Rydberg blockade on a king's graph with vacancies (12 atoms), at detuning Δ = 1

12 atoms sit on a square grid of spacing 1 (dots are empty):
  .  1  2  .
  .  3  4  5
  6  .  7  8
  9 10 11 12
A radius of 1.6 blockades 25 pairs. No such pair may be doubly excited. In units of half the Rabi frequency, H = −Σ σˣᵢ − Δk on the allowed configurations, where k counts excited atoms and Δ = 1. Bound the lowest energy E₀.

Bounds, including those on Hψ/ψ, ⟨k⟩ and the cliques' levels, are rounded outwards (lower ones down, upper ones up). Widths come from the printed bounds.

Keeping the blockade only inside the cliques {1,2,3,4}, {5}, {6,9,10}, {7,8,11,12} enlarges the space, which can only lower the energy. Each clique is then a superatom whose drive grows as √size, with lowest level −(1 + √(1 + 4×4))/2 > −2.562, −(1 + √(1 + 4×3))/2 > −2.303 and −(1 + √(1 + 4×1))/2 > −1.619, so E₀ ≥ −2×2.562 − 2.303 − 1.619 = −9.046.

Off-diagonal elements are ≤ 0, so E₀ ≥ min Hψ/ψ for any ψ > 0 (Barta). The N(k) configurations with k excitations leave at most F(k) atoms free to be excited. Take ψ = 0.77ᵏ. Then Hψ/ψ (last column) is lowest for an excited set that leaves the most free:
k | N | such a set | its free atoms | F | −k/0.77 − k − 0.77F ≥
0 | 1 | {} | {1…12} | 12 | −9.24
1 | 12 | {9} | {1…5,7,8,11,12} | 9 | −9.23
2 | 41 | {1,5} | {6,9,10,11,12} | 5 | −8.45
3 | 44 | {1,5,12} | {6,9,10} | 3 | −9.21
4 | 8 | {1,5,6,11} | {} | 0 | −9.2
So this ψ gives E₀ ≥ −9.24. From above, ψ = 0.75ᵏ weights the rows by N×0.5625ᵏ ≈ 1, 6.75, 13.0, 7.83, 0.801. The unrounded weights give ⟨k⟩ ≥ 2.023, so E₀ ≤ −(1 + 2/0.75)⟨k⟩ ≤ −7.41.

Now let ψ be any function of k. Barta gives E₀ ≥ −8.96 if every ratio r(k) = ψ(k+1)/ψ(k) has F(k)r(k) ≤ 8.96 − k − k/r(k−1). Rounding each down:
  r(0) = 8.96/12 → 0.7466
  r(1) = (8.96 − 1 − 1/0.7466)/9 → 0.7356
  r(2) = (8.96 − 2 − 2/0.7356)/5 → 0.8482
  r(3) = (8.96 − 3 − 3/0.8482)/3 → 0.8076
and finally 8.96 − 4 − 4/0.8076 ≈ 0.0071 ≥ 0. This is a tridiagonal eigenproblem with squared off-diagonals (k+1)F(k) = 12, 18, 15, 12. Rayleigh's upper bound replaces F(k) by its mean (k+1)N(k+1)/N(k), giving 12, 2²×41/12 ≈ 13.7, 3²×44/41 ≈ 9.66, 4²×8/44 ≈ 2.91.

Or each excited atom brings its own factor:
atoms | neighbours | factor | true occupation ≈
9 | 9: {6,10} | 0.77 | 0.34
1 | 1: {2,3,4} | 0.83 | 0.40
6 | 6: {3,9,10} | 0.77 | 0.16
12 | 12: {7,8,11} | 0.86 | 0.40
2 | 2: {1,3,4,5} | 0.57 | 0.04
5 | 5: {2,4,7,8} | 1.17 | 0.54
10 | 10: {6,7,9,11} | 0.77 | 0.13
11 | 11: {7,8,10,12} | 0.86 | 0.19
3 | 3: {1,2,4,6,7} | 0.83 | 0.17
8 | 8: {4,5,7,11,12} | 0.4 | 0.03
4 | 4: {1,2,3,5,7,8} | 0.33 | 0.02
7 | 7: {3,4,5,8,10,11,12} | 0.4 | 0.01
Of the 106 configurations, none is worse than the first of these three:
  {2,8} excited, {6,9,10} free: −2 − 1/0.57 − 1/0.4 − 3×0.77 ≥ −8.565
  none excited, all free: −2×0.83 − 0.57 − 0.33 − 1.17 − 3×0.77 − 2×0.4 − 2×0.86 ≥ −8.560
  {2,8,10} excited, none free: −3 − 1/0.57 − 1/0.4 − 1/0.77 ≥ −8.554
So E₀ ≥ −8.565, against −9.24 with one factor.

Barta's and Rayleigh's bounds, each optimized separately, with parameters counted after symmetry and widths relative to the 3.8211 that driving provably gains below −4:
  ψ(k), from the two tridiagonal eigenvalues (4 parameters): [−8.9586, −7.4698], 39%
  a factor per excited atom (12 parameters): [−8.5376, −7.7884], 20%
  × a function of k (15 parameters): [−8.3358, −7.7972], 14%
  × a factor per free atom (24 parameters): [−7.9190, −7.8195], 2.6%
  × pair factors at distance 2 in the blockade graph (43 parameters): [−7.8894, −7.8203], 1.8%
  eigenvector (all 106 configurations): [−7.8212, −7.8211]

Eigenvectors also give E₀ ≥ −7.2412 at Δ = 0.75 and −8.4565 at 1.25. By concavity in Δ, the ground state's ⟨k⟩ lies between 4(7.8211 − 7.2412) = 2.3196 and 4(8.4565 − 7.8211) = 2.5416.